A strict-correlation bound on the ground state of three electrons hopping on 8 sites of a triangular lattice

A finite lattice model has three spin-½ electrons, at most two per site. Along two unit vectors at 60°, the sites are A (1,0), B (2,0), C (0,1), D (1,1), E (2,1), F (1,2), G (2,2), H (3,2):

   A B
  C D E
     F G H

The Coulomb pair energy 60/r is rounded to w = 60, 35, 30, 23, 17, 17 at squared distances r² = 1, 3, 4, 7, 12, 13. A pair on one site has w = 180. With n_i counting the particles on site i, the Hamiltonian is Ĥ = T + W, where W is the total repulsion and T hops with amplitude −t = −15 along the bonds AB, AC, AD, BD, BE, CD, DE, DF, EF, EG, FG, GH. E₀ is its lowest eigenvalue.

Bounds are rounded outwards (lower ones down, upper ones up). Gaps come from the printed numbers.

The pair energies are
    A   B   C   D   E   F   G   H
A 180  60  60  60  35  30  23  17
B     180  35  60  60  35  30  23
C         180  60  30  35  23  17
D             180  60  60  35  23
E                 180  60  60  35
F                     180  60  30
G                         180  60
H                             180

Upper bounds. Without hopping, the best configuration (list of occupied sites) is BCH, with repulsion 35 + 23 + 17 = 75, so E₀ ≤ 75. A trial vector from diagonalizing 224 states of least |S_z| gives E₀ ≤ 0.53, with ⟨n⟩ = A 0.41, B 0.32, C 0.37, D 0.37, E 0.28, F 0.24, G 0.26, H 0.75. Gaps are relative to the 74.47 that hopping gains.

Lower bounds. For any potential u, Ĥ = (T + Σ u_i n_i) + (W − Σ u_i n_i). The first part describes free fermions, and is at least the sum of its lowest filled levels, which are rounded down here. The second is classical, and is at least its minimum over the 112 configurations.
1. Take u = 0. The filled levels sum to −2·51.18 − 26.32 = −128.68. The classical minimum is 75, at BCH. So E₀ ≥ −53.68 (gap 73%).
2. Take the mean field of the trial occupations, Σ_{j≠i} w_ij ⟨n_j⟩ + 90⟨n_i⟩, rounded and shifted: u = (9, 12, 0, 30, 21, 8, 13, 2). The filled levels sum to −2·35.50 − 17.26 = −88.26. The classical minimum is 87 − 32 = 55, at AEH. So E₀ ≥ −33.26 (gap 45%).
3. Maximize over u, which is Kohn–Sham theory with the strictly correlated functional, and round: u = (18, 24, 13, 49, 36, 26, 18, 0). The filled levels sum to −2·22.49 − 10.69 = −55.67. The classical minimum is 118 − 85 = 33, at ADG (tied with ADH, AEH, AFH, BCG, BDH, CEH and DEH). So E₀ ≥ −22.67 (gap 31%).

Before u is rounded, mixtures of the free ground states and of the classical minima share one density, A 0.47, B 0.32, C 0.34, D 0.33, E 0.28, F 0.26, G 0.46, H 0.54 (uncertified). The determinant of the filled levels is itself a trial state, with energy at most 24.3. The gap of 23.20 has two sources: the trial vector lies 10.37 above step 3's sum of levels and 12.83 above its classical minimum. Eight of the vector's likeliest configurations are
configuration | repulsion W | Σu | W − Σu above its minimum | probability
AEH | 35 + 17 + 35 = 87 | 54 | 0 | 0.076
ADH | 60 + 17 + 23 = 100 | 67 | 0 | 0.070
AFH | 30 + 17 + 30 = 77 | 44 | 0 | 0.069
CEH | 30 + 17 + 35 = 82 | 49 | 0 | 0.065
BCH | 35 + 23 + 17 = 75 | 37 | 5 | 0.062
BDH | 60 + 23 + 23 = 106 | 73 | 0 | 0.052
CDH | 60 + 17 + 23 = 100 | 62 | 5 | 0.050
CFH | 35 + 17 + 30 = 82 | 39 | 10 | 0.042

Changing the hopping, with u optimized anew and each gap relative to that hopping's gain:
t | E₀ ≥, with u = 0 | E₀ ≥, best u | E₀ ≤ | gap
1 | 66.4 | 73.015 | 74.593 | 388%
3 | 49.2 | 63.51 | 70.32 | 146%
10 | −10.8 | 15.31 | 33.64 | 44%
15 | −53.7 | −22.67 | 0.53 | 31%
30 | −182.4 | −143.62 | −112.26 | 17%
100 | −782.9 | −738.48 | −696.92 | 5.4%